An electron in a layer with an electric field and a Neumann wall: Temple and Lehmann bounds

In effective atomic units, H = −½ d²/dz² + 0.1z acts in the 1D continuum region 0 < z < 4, with ∂ψ/∂z = 0 at z = 0 and ψ = 0 at z = 4. The electric force is 0.1, towards the left wall. Enclose E, the lowest level.

Bounds, including intermediate ones, are rounded outwards (lower ones down, upper ones up). Gaps and percentages come from the printed numbers.

If E < ρ ≤ E₂, the second level, then (H − E)(H − ρ) ≥ 0. That gives Temple's E ≥ ⟨H⟩ − variance/(ρ − ⟨H⟩) whenever ⟨H⟩ < ρ. Since 0.1z ≥ 0, and the second level without it is at least 0.6939, E₂ ≥ 0.6939. Rounding down, take ρ = 0.69.

Put z = 4x and write ψ = f(x). On 0 < x < 1,
  Hf = [−5f″ + 64x f]/160.
The measure is dx, and f needs f′(0) = 0 and f(1) = 0. The first three basis functions are
  f₁ = 1 − x²,  Hf₁ = 1/16 + (2/5)x − (2/5)x³
  f₂ = x² − x³,  Hf₂ = −1/16 + (3/16)x + (2/5)x³ − (2/5)x⁴
  f₃ = x³ − x⁴,  Hf₃ = −(3/16)x + (3/8)x² + (2/5)x⁴ − (2/5)x⁵
i, j | ⟨fᵢ, fⱼ⟩ | ⟨fᵢ, Hfⱼ⟩ | ⟨Hfᵢ, Hfⱼ⟩
1, 1 | 8/15 | 13/120 | 19217/672000
1, 2 | 1/20 | 527/33600 | 12673/1344000
2, 2 | 1/105 | 11/1680 | 2839/403200
1, 3 | 11/420 | 313/33600 | 5543/806400
2, 3 | 1/168 | 19/4032 | 12851/2016000
3, 3 | 1/252 | 191/50400 | 75359/11088000

Alone, f₁ has ⟨H⟩ = 13/64 ≈ 0.2031 and variance 0.01236. Subtracting 0.01236/0.4869 ≈ 0.0254 gives E ≥ 0.1777.
The 2×2 secular equation 2912000ε² − 3336480ε + 523071 = 0 has roots 0.18744 and 0.95834 (rounded up), so E ≤ 0.18744. Lehmann's vector, which maximizes the Temple bound, is near
  f = f₁ − f₂ = 1 − 2x² + x³,
  Hf = 1/8 + (17/80)x − (4/5)x³ + (2/5)x⁴,
with ⟨H⟩ = 1403/7440 ≈ 0.188575 and variance 0.002328. Subtracting 0.002328/0.5014 ≈ 0.004643 gives E ≥ 0.18393.
The 3×3 secular equation ε³ − 3.49403ε² + 2.77123ε − 0.401693 ≈ 0 has roots 0.18644, 0.89191 and 2.4157 (rounded up), so E ≤ 0.18644. Lehmann's vector is near
  f = 17f₁ − 37f₂ + 19f₃ = 17 − 54x² + 56x³ − 19x⁴,
  Hf = 27/8 − (37/10)x + (57/8)x² − (108/5)x³ + (112/5)x⁴ − (38/5)x⁵,
with ⟨H⟩ = 67099/359900 ≈ 0.1864379 and variance 1.564e-5. Subtracting 1.564e-5/0.5036 ≈ 0.0000311 gives E ≥ 0.1864068.

More polynomials close the gap, which is given relative to Δ = E₂ − E ≈ 0.703:
functions | Ritz upper | Temple with Ritz's vector | Lehmann lower | gap/Δ | seconds
1 | 0.204 | 0.177 | 0.177 | 0.038 | 0.001
2 | 0.1875 | 0.1812 | 0.1842 | 0.0047 | 0.002
3 | 0.186438 | 0.186406 | 0.186408 | 4.3e-5 | 0.003
4 | 0.186437 | 0.186408 | 0.186416 | 3.0e-5 | 0.004
6 | 0.1864349496 | 0.1864349480 | 0.1864349483 | 1.8e-9 | 0.007

The lower bound that each floor gives, with three functions (the last is min Hψ/ψ for a polynomial with one node):
floor | ρ | Lehmann
potential's minimum | 0.6939 | 0.1864089
local energy | 0.889 | 0.1864335
At ρ = 0.69, raising the lower bound from 0.186408 to 0.1864349483 closes 90% of the 3-function gap.

Local-energy bounds on the same level as the outer wall moves:
outer wall's z | lower | upper
2.8 | 0.23813 | 0.23814
3.6 | 0.19574 | 0.19575
4 | 0.18643 | 0.18644
5.2 | 0.17611 | 0.17612